Bazley's bounds for a two-electron quantum dot

Two electrons in ℝ² have H = ½(p₁² + p₂² + r₁² + r₂²) + V in oscillator units, with V = 1/r at distance r. In effective atomic units that is ω = 1. E is the third level with relative angular momentum 3 (a triplet) and an unexcited centre of mass.

Bounds are rounded outwards (lower ones down, upper ones up). Gaps and other percentages come from the printed numbers.

Write the state as f(r) times the free r³ exp(−r²/4). On f, H = 5 + K + V, and means ⟨…⟩ have the weight r⁷ exp(−r²/2). Here Krᵏ = k rᵏ − k(k + 6) rᵏ⁻², so Kr² = −16 + 2r² and Kr⁴ = −40r² + 4r⁴. ⟨Krᵏ⟩ = 0 and ⟨r⟩ = μ = (35/16)√(π/2) ≈ 2.741625 give ⟨r²⟩ = 8, ⟨r³⟩ = 9μ, ⟨r⁴⟩ = 80, ⟨r⁵⟩ = 99μ, ⟨r⁶⟩ = 960, ⟨r⁷⟩ = 1287μ, ⟨r⁸⟩ = 13440 and ⟨r⁹⟩ = 19305μ.

K has eigenfunctions f₀ = 1, f₁ = 1 − (1/8)r² and f₂ = 1 − (1/4)r² + (1/80)r⁴, at 0, 2 and 4, and ⟨f₁²⟩ = ⟨1 − (1/4)r² + (1/64)r⁴⟩ = 1 − 2 + 5/4 = 1/4 and ⟨f₂²⟩ = ⟨1 − (1/2)r² + (7/80)r⁴ − (1/160)r⁶ + (1/6400)r⁸⟩ = 1 − 4 + 7 − 6 + 21/10 = 1/10. If P projects on the first n, Schwarz's inequality gives Bazley's V ≥ P(PV⁻¹P)⁻¹P. K plus this smaller operator is an n × n matrix with all other levels untouched, so its levels are lower bounds. V⁻¹ = r needs
⟨f₀|r|f₀⟩ = ⟨r⟩ = μ
⟨f₀|r|f₁⟩ = ⟨r − (1/8)r³⟩ = μ − (9/8)μ = −(1/8)μ
⟨f₁|r|f₁⟩ = ⟨r − (1/4)r³ + (1/64)r⁵⟩ = μ − (9/4)μ + (99/64)μ = (19/64)μ
⟨f₀|r|f₂⟩ = ⟨r − (1/4)r³ + (1/80)r⁵⟩ = μ − (9/4)μ + (99/80)μ = −(1/80)μ
⟨f₁|r|f₂⟩ = ⟨r − (3/8)r³ + (7/160)r⁵ − (1/640)r⁷⟩ = μ − (27/8)μ + (693/160)μ − (1287/640)μ = −(7/128)μ
⟨f₂|r|f₂⟩ = ⟨r − (1/2)r³ + (7/80)r⁵ − (1/160)r⁷ + (1/6400)r⁹⟩ = μ − (9/2)μ + (693/80)μ − (1287/160)μ + (3861/1280)μ = (173/1280)μ.
Normalized, V⁻¹ ≈ [[2.742, −0.6854, −0.1084], [−0.6854, 3.256, −0.9483], [−0.1084, −0.9483, 3.705]], which is inverted before rounding.
For n = 3, inverting and adding K gives [[0.389, 0.092, 0.035], [0.092, 2.354, 0.093], [0.035, 0.093, 4.295]], with third eigenvalue 4.300 < 6, so E − 5 ≥ 4.299.

Rayleigh–Ritz in the same functions gives upper bounds. Here are the bounds on E − 5, with gaps relative to V's shift of this level, about 0.345.
n | lower | upper | gap
3 | 4.299 | 4.357 | 17%
4 | 4.330 | 4.348 | 5.2%
8 | 4.3439 | 4.3454 | 0.43%
16 | 4.34515 | 4.34530 | 0.043%
32 | 4.345276 | 4.345290 | 0.0041%
The last step divides the gap by 0.043/0.0041 ≈ 10 ≈ 2^3.3, and 94% of the rest is the lower bound's, measured from the middle of the final enclosure. Even functions miss the cusp f′(0)/f(0) = 1/7. Inner projections and Rayleigh–Ritz on 8 powers of r, odd ones included (30 ms), give 4.34528916238 ≤ E − 5 ≤ 4.34528916274. Altogether 9.34528916238 ≤ E ≤ 9.34528916274.